First hole band in a continuum model of MoTe₂/WSe₂ at 1°

Take a moiré period of 4.9 nm and a mass of 0.6 mₑ, rounded so that a wave p = (h, j), in reciprocal vectors 60° apart, costs 139|p|² = 139(h² + hj + j²) meV. Summing over g = (1, 0), (−1, 1), (0, −1), and with illustrative couplings, one valley's holes see −30 Σ cos(g·r + 45°). K is (1/3, 1/3). With bands E₁(k) ≤ E₂(k) ≤ …, bound the first one's width W and the gap Δ = min E₂ − max E₁.

Bounds not marked as approximate are rounded outwards (lower ones down, upper ones up), scaled squared distances up and margins down. Percentages and bounds on W and Δ come from the printed numbers.

The potential is at least −63.7, so H ≥ 139|p|² − 63.7. Using that on the waves beyond a cutoff, in the Schur complement, gives a lower matrix to set against Ritz's. At Γ and ±K, combine each wave with its turns by 120°, which takes (1, 0) to (−1, 1), and by 240°, weighted by 1, ωᵐ and ω²ᵐ, with ω = exp(2πi/3). H conserves this rotation index m, and the waves with |p|² ≤ 1/3 give these small matrices:

k | m | diagonal entry | lowest level ≤ | with more waves
Γ | 0 | 0 | 0 | [−8.4, −8.3]
Γ | 1 | – | – | [122.4, 122.5]
Γ | 2 | – | – | [122.4, 122.5]
K | 0 | 139/3 − 30 cos 45° ≈ 25.12 | 25.2 | [20.8, 20.9]
K | 1 | 139/3 − 30 cos 165° ≈ 75.31 | 75.4 | [67.0, 67.1]
K | 2 | 139/3 − 30 cos 285° ≈ 38.57 | 38.6 | [36.7, 36.8]

Time reversal gives −K the levels of K, with m = 1 and 2 exchanged. In the whole zone |k| ≤ 1/√3, and one lower matrix serves for all levels below 111 if the omitted waves lie higher:

waves | omitted waves at least | upper − lower for E₁ and E₂ at the corners
13 | 139(√4 − 1/√3)² − 63.7 ≈ 218 | up to about 2.2
19 | 139(√7 − 1/√3)² − 63.7 ≈ 531 | up to about 0.014

The symmetry k → −k, the rotations and a mirror with complex conjugation leave 1/12 of the zone, a triangle with corners Γ = (0, 0), M = (1/2, 0) and K = (1/3, 1/3). Cut it into cells, and let μ ≤ E₁ be the lower matrix's least eigenvalue. For any point c, μ − 139|k − c|² is concave in k, so its least value at the corners bounds the whole cell. With rounded entries, four triangles give E₁ ≥ −8.8:

corners | μ there | c | 139 × squared distance to c | least difference
Γ, (1/4, 0), (1/12, 1/12) | −8.4, −0.7, −5.8 | (0.01, 0) | 0.1, 8.1, 2.6 | −8.8
(1/12, 1/12), (1/4, 0), (1/6, 1/6) | −5.8, −0.7, 1.8 | (1/12, 1/12) | 0, 2.9, 2.9 | −5.8
(1/6, 1/6), M, K | 1.8, 14.8, 20.8 | (1/6, 1/6) | 0, 11.6, 11.6 | 1.8
(1/4, 0), M, (1/6, 1/6) | −0.7, 14.8, 1.8 | (0.24, 0.01) | 0.1, 9.1, 2.6 | −0.8

From above, freeze each cell's lowest state at its centre. Its energy is convex in k, so the corners prove E₁ ≤ 26.6:

corners | frozen state's energy there
Γ, M, (1/6, 1/6) | −6.8, 23.2, 2.1
(1/6, 1/6), (1/3, 1/12), (1/4, 1/4) | 2.4, 9.2, 13.8
(1/4, 1/4), (1/3, 1/12), K | 13.7, 10.3, 26.6
(1/3, 1/12), M, K | 11.6, 16.5, 25.9

E₂ is bounded from below like E₁, after adding to the lower matrix a large multiple of the projector on the centre's lowest state, which has rank one. Conversely, E₁ ≤ −8.308 at Γ, E₁ ≥ 20.884 at K and E₂ ≤ 36.769 at K, so Δ ≤ 15.885 and W ≥ 29.192. The slack is the distance to that, as a share of it. Now bisect the worst cell repeatedly, each half keeping its parent's bound if that is better. Here the corner values and distances aren't rounded.

triangles, at most | min E₁ ≥ | max E₁ ≤ | min E₂ ≥ | W ≤ | slack | time
4 | −8.4 | 26.6 | 31.4 | 35.0 | 20% | 71 ms
16 | −8.34 | 21.30 | 35.87 | 29.64 | 1.5% | 0.2 s
64 | −8.337 | 20.895 | 36.765 | 29.232 | 0.14% | 0.7 s

So 29.192 ≤ W ≤ 29.232 and 15.870 ≤ Δ ≤ 15.885 meV. The band is isolated, with Δ/W ≥ 0.54, and has m = 0, 0 and 0 at Γ, K and −K.

As the amplitude varies from its 30 meV, these are the lowest state's m and the least margin by which it lies below the next:

amplitude | Γ | K | −K
2 | 0, by 137 | 0, by 0.90 | 0, by 0.90
6 | 0, by 133 | 0, by 2.7 | 0, by 2.7
20 | 0, by 123 | 0, by 10 | 0, by 10
60 | 0, by 111 | 0, by 35 | 0, by 35